At which order in the interaction does each density-matrix bound fail? The mercaptomethyl anion (H₂CSH⁻), (8e, 8o)

The model geometry is Cs, with these bond lengths in Å: C–S 1.76; C–H1, C–H2 1.10; S–H3 1.39. Angles: H1–C–S 110°, H3–S–C 105°. Dihedral: H1–C–S–H3 119°. H is the Coulomb Hamiltonian of 8 electrons in the 8 active orbitals of a ¹A′ CASSCF/cc-pVDZ solution, with 9 inner orbitals (7 a′, 2 a″) kept full. The orbitals listed are the canonical Hartree–Fock orbitals of this H. This finite model is defined by its integrals in double precision, and its lower bounds say nothing about the continuum.

Orbitals (Cs labels; main atomic weights):
1 (a′): σ(C–S, C–H, S–H); H1/H2 1s 26%, C 2p 25%, S 3p 22%
2 (a′): σ(S–H3); H3 1s 38%, S 3p 30%
3 (a″): σ(C–H); C 2p 50%, H1/H2 1s 50%
4 (a′): σ(C–S); S 3p 50%, C 2p 40%
5 (a′): σ*(S–H3); H3 1s 47%, S 3p 40%
6 (a′): σ*(C–S); S 3p 29%, C 2p 29%, C 2s 21%
7 (a′): σ*(C–H); H1/H2 1s 41%, C 2p 31%, non-valence 11%
8 (a″): σ*(C–H); H1/H2 1s 44%, C 2p 41%, non-valence 14%

The determinant Φ with occupations |22220000⟩ lies at −437.0482 hartree. E is H's lowest singlet eigenvalue, in millihartree (mEh) from there, and −E will be called the correlation energy. Now let F be Φ's Fock operator and H(λ) = F + λ(H − F), with integrals again in double precision. E(λ) is its lowest singlet eigenvalue minus ⟨Φ|H(λ)|Φ⟩. How do the lower bounds on E(λ)/λ² depend on λ?

Energy bounds are rounded outwards (lower ones down, upper ones up). The gaps and percentages that follow come from the printed numbers.

⟨H⟩ is linear in the one- and two-electron density matrices (the moments), so its minimum under conditions that every state obeys is a lower bound, here certified in interval arithmetic. The minimizing moments are called the optimum. With annihilators a, occupations n = a†a and their total N, ⟨B†B⟩ ≥ 0 for any linear combination B of monomials aa (D), a†a† (Q) or a†a (G). For aaa (T1) or a†aa (T2), the three-electron terms cancel in ⟨B†B + BB†⟩ ≥ 0. The moments are spin-invariant, and obey the sum rules ⟨X(N − 8)⟩ = ⟨XS_z⟩ = 0 for X = 1 or a†a.

The orbital energies are −467, −286, −272, −264, 684, 738, 893, 923 mEh. As λ → 0, E/λ² tends to the MP2 energy. In it, moving electrons i,j → a,b gives −c(x² + y² − xy)/Δ, with the repulsion integrals x = (i,a|j,b) and y = (i,b|j,a), the rise Δ in orbital energies, and c = 1, 2 or 4 orderings of the indices. The largest terms are:
2,2 → 5,5: (2,5|2,5) = 110, so −110²/1940 = −6.2
3,3 → 8,8: (3,8|3,8) = 112, so −112²/2390 = −5.2
4,4 → 6,6: (4,6|4,6) = 99, so −99²/2004 = −4.9
1,3 → 7,8: (1,7|3,8) = −60 and (1,8|3,7) = −30, so −4×(60² + 30² − 60×30)/2555 = −4.2
1,2 → 5,5: (1,5|2,5) = 57, so −2×57²/2121 = −3.1
1,3 → 6,8: (1,6|3,8) = −49 and (1,8|3,6) = −19, so −4×(49² + 19² − 49×19)/2400 = −3.1
3,4 → 6,8: (3,6|4,8) = −2 and (3,8|4,6) = −41, so −4×(2² + 41² − 2×41)/2197 = −2.9
From unrounded integrals, all terms add up to −53.95 (uncertified).

Bounds on E/λ², from above by the numerically exact full-CI state Ψ, with each gap as a share of that correlation energy. Pauli caps each spin orbital at one electron, and – was not solved.
λ | weight of Φ | upper | D+Pauli | DQ | DG | DQG | DQG+T1 | DQG+T1+T2
1/32 | 0.99998 | −54.348 | −60711 (111608%) | −264 (386%) | −59.17 (8.9%) | −57.55 (5.9%) | −54.970 (1.1%) | –
1/16 | 0.99990 | −54.751 | −30694 (55961%) | −262 (379%) | −59.62 (8.9%) | −57.99 (5.9%) | −55.369 (1.1%) | –
1/8 | 0.9996 | −55.5830 | −15678 (28106%) | −260 (368%) | −60.55 (8.9%) | −58.90 (6.0%) | −56.196 (1.1%) | −55.5834 (0.00072%)
1/4 | 0.9983 | −57.3565 | −8155 (14118%) | −255.8 (346%) | −62.56 (9.1%) | −60.87 (6.1%) | −57.970 (1.1%) | −57.3590 (0.0044%)
1/2 | 0.9922 | −61.4212 | −4377 (7026%) | −259.1 (322%) | −67.22 (9.4%) | −65.45 (6.6%) | −62.108 (1.1%) | −61.4373 (0.026%)
1 | 0.956 | −72.5289 | −2485 (3326%) | −336 (363%) | −80.29 (11%) | −78.26 (7.9%) | −73.836 (1.8%) | −72.6660 (0.19%)
2 | 0.489 | −128.00 | −1786 (1295%) | −1102 (761%) | −146.11 (14%) | −142.30 (11%) | −134.92 (5.4%) | −130.63 (2.1%)
−1/2 | 0.9952 | −48.5771 | −6524 (13330%) | −308 (534%) | −52.89 (8.9%) | −51.49 (6.0%) | −49.354 (1.6%) | −48.5842 (0.015%)
−1 | 0.984 | −44.5369 | −3650 (8095%) | −392 (780%) | −48.75 (9.5%) | −47.56 (6.8%) | −45.589 (2.4%) | −44.5733 (0.082%)
seconds at λ = 1 | – | – | 0.1 | 0.1 | 0.2 | 0.2 | 0.6 | 5.5

If a gap in E goes as λᵖ, then doubling λ multiplies the gap in E/λ² by 2ᵖ⁻².
conditions | λ | p
D+Pauli | 1/32 to 1/16 | 2 + log₂(30639.249/60656.652) = 1.0
DQ | 1/32 to 1/16 | 2 + log₂(207.249/209.652) = 2.0
DG | 1/32 to 1/16 | 2 + log₂(4.869/4.822) = 2.0
DQG | 1/32 to 1/16 | 2 + log₂(3.239/3.202) = 2.0
DQG+T1 | 1/32 to 1/16 | 2 + log₂(0.618/0.622) = 2.0
DQG+T1+T2 | 1/4 to 1/2 | 2 + log₂(0.0161/0.0025) = 4.7
To judge by these couplings: D+Pauli fails already at first order; DQ, DG, DQG and DQG+T1 get the second-order (MP2) term wrong; DQG+T1+T2 has an error that falls much faster than λ².

An eigenvalue is the least value of a condition's mean square over B with coefficients of norm 1. These are uncertified, like the moments below (– if above −10⁻⁵).
λ | 1/8 | 1/4 | 1/2 | 1 | 2 | −1/2 | −1
G at the DQ optimum | −0.014 | −0.053 | −0.19 | −1.1 | −2.9 | −0.24 | −0.99
T1 at the DQG optimum | −0.00005 | −0.00020 | −0.00088 | −0.0044 | −0.069 | −0.00050 | −0.0017
T2 at the DQG optimum | −0.00008 | −0.00031 | −0.0013 | −0.0072 | −0.097 | −0.00096 | −0.0031

At λ = 1/4, the DQ optimum violates G, for example on orbital 5 [σ*(S–H3)]. For B = a†₅↑a₅↓, B†B = (1−n₅↑)n₅↓ = n₅↓ − n₅↑n₅↓ has the rounded mean 0.000 in Ψ, but −0.002 in that optimum.

At λ = 1/4, the DQG optimum violates T1, for example on orbitals 1 [σ(C–S, C–H, S–H)], 3 [σ(C–H)] and 8 [σ*(C–H)]. Take B₁ = a₈↓a₃↑a₁↑ and B₂ = a₈↑a₃↑a₁↓ (braces are anticommutators).
rounded mean of | Ψ | DQG
{B₁†, B₁} = n₁↑n₃↑n₈↓ + (1−n₁↑)(1−n₃↑)(1−n₈↓) = 1 − n₁↑ − n₃↑ − n₈↓ + n₁↑n₃↑ + n₁↑n₈↓ + n₃↑n₈↓ | 0.000156 | 0.000087
{B₂†, B₂} = n₁↓n₃↑n₈↑ + (1−n₁↓)(1−n₃↑)(1−n₈↑) | 0.000053 | −0.000011
{B₁†, B₂} = [n₃↑ + (1−n₃↑)]a†₁↑a†₈↓a₈↑a₁↓ = a†₁↑a†₈↓a₈↑a₁↓ | 0.000034 | 0.000071
The last column's −0.000011 for B₂ is already impossible, and the cross term makes it worse. For B = B₁ − B₂, ⟨B†B + BB†⟩ = 0.000087 − 0.000011 − 2×0.000071 = −0.000066, against 0.000141 in Ψ.

At λ = 1/4, the DQG optimum violates T2, for example on orbitals 1 [σ(C–S, C–H, S–H)], 2 [σ(S–H3)], 5 [σ*(S–H3)] and 6 [σ*(C–S)]. Take B₁ = a†₆↓a₅↑a₁↓ and B₂ = a†₆↓a₅↑a₂↓.
rounded mean of | Ψ | DQG
{B₁†, B₁} = n₁↓n₅↑(1−n₆↓) + (1−n₁↓)(1−n₅↑)n₆↓ = n₆↓ + n₁↓n₅↑ − n₁↓n₆↓ − n₅↑n₆↓ | 0.000470 | 0.000305
{B₂†, B₂} = n₂↓n₅↑(1−n₆↓) + (1−n₂↓)(1−n₅↑)n₆↓ | 0.000113 | 0.000026
{B₁†, B₂} = [n₅↑(1−n₆↓) − (1−n₅↑)n₆↓]a†₁↓a₂↓ = (n₅↑ − n₆↓)a†₁↓a₂↓ | −0.000202 | −0.000138
In the last column the cross term's size exceeds the Cauchy–Schwarz limit √(0.000305×0.000026) = 0.000089. For B = B₁ + 2B₂, ⟨B†B + BB†⟩ = 0.000305 + 4×0.000026 − 4×0.000138 = −0.000143, against 0.000114 in Ψ.

At λ = 2, the DQ optimum violates G, for example on orbitals 3 [σ(C–H)], 5 [σ*(S–H3)] and 8 [σ*(C–H)]. Take B₁ = a†₈↑a₅↓ and B₂ = a†₃↑a₅↓.
rounded mean of | Ψ | DQ
B₁†B₁ = n₅↓(1−n₈↑) = n₅↓ − n₅↓n₈↑ | 0.166 | −0.035
B₂†B₂ = (1−n₃↑)n₅↓ = n₅↓ − n₃↑n₅↓ | 0.026 | −0.042
B₁†B₂ = −n₅↓a†₃↑a₈↑ | 0.003 | 0.516
The last column's −0.042 for B₂ is already impossible, and the cross term makes it worse. For B = B₁ − B₂, ⟨B†B⟩ = −0.035 − 0.042 − 2×0.516 = −1.109, against 0.186 in Ψ.

At λ = −1, the DG optimum violates Q, for example on orbitals 3 [σ(C–H)] and 8 [σ*(C–H)]. Take B₁ = a†₈↑a†₈↓ and B₂ = a†₃↑a†₃↓.
rounded mean of | Ψ | DG
B₁†B₁ = (1−n₈↑)(1−n₈↓) = 1 − n₈↑ − n₈↓ + n₈↑n₈↓ | 0.9931 | 0.9936
B₂†B₂ = (1−n₃↑)(1−n₃↓) = 1 − n₃↑ − n₃↓ + n₃↑n₃↓ | 0.0019 | 0.0018
B₁†B₂ = a₈↓a₈↑a†₃↑a†₃↓ = a†₃↑a†₃↓a₈↓a₈↑ | 0.0390 | 0.0459
In the last column the cross term's size exceeds the Cauchy–Schwarz limit √(0.9936×0.0018) = 0.0423. For B = B₁ − 18B₂, ⟨B†B⟩ = 0.9936 + 324×0.0018 − 36×0.0459 = −0.0756, against 0.2047 in Ψ.

The DQ gap is 34 times the DG gap with repulsion (λ = 1), and 82 times it with attraction (λ = −1).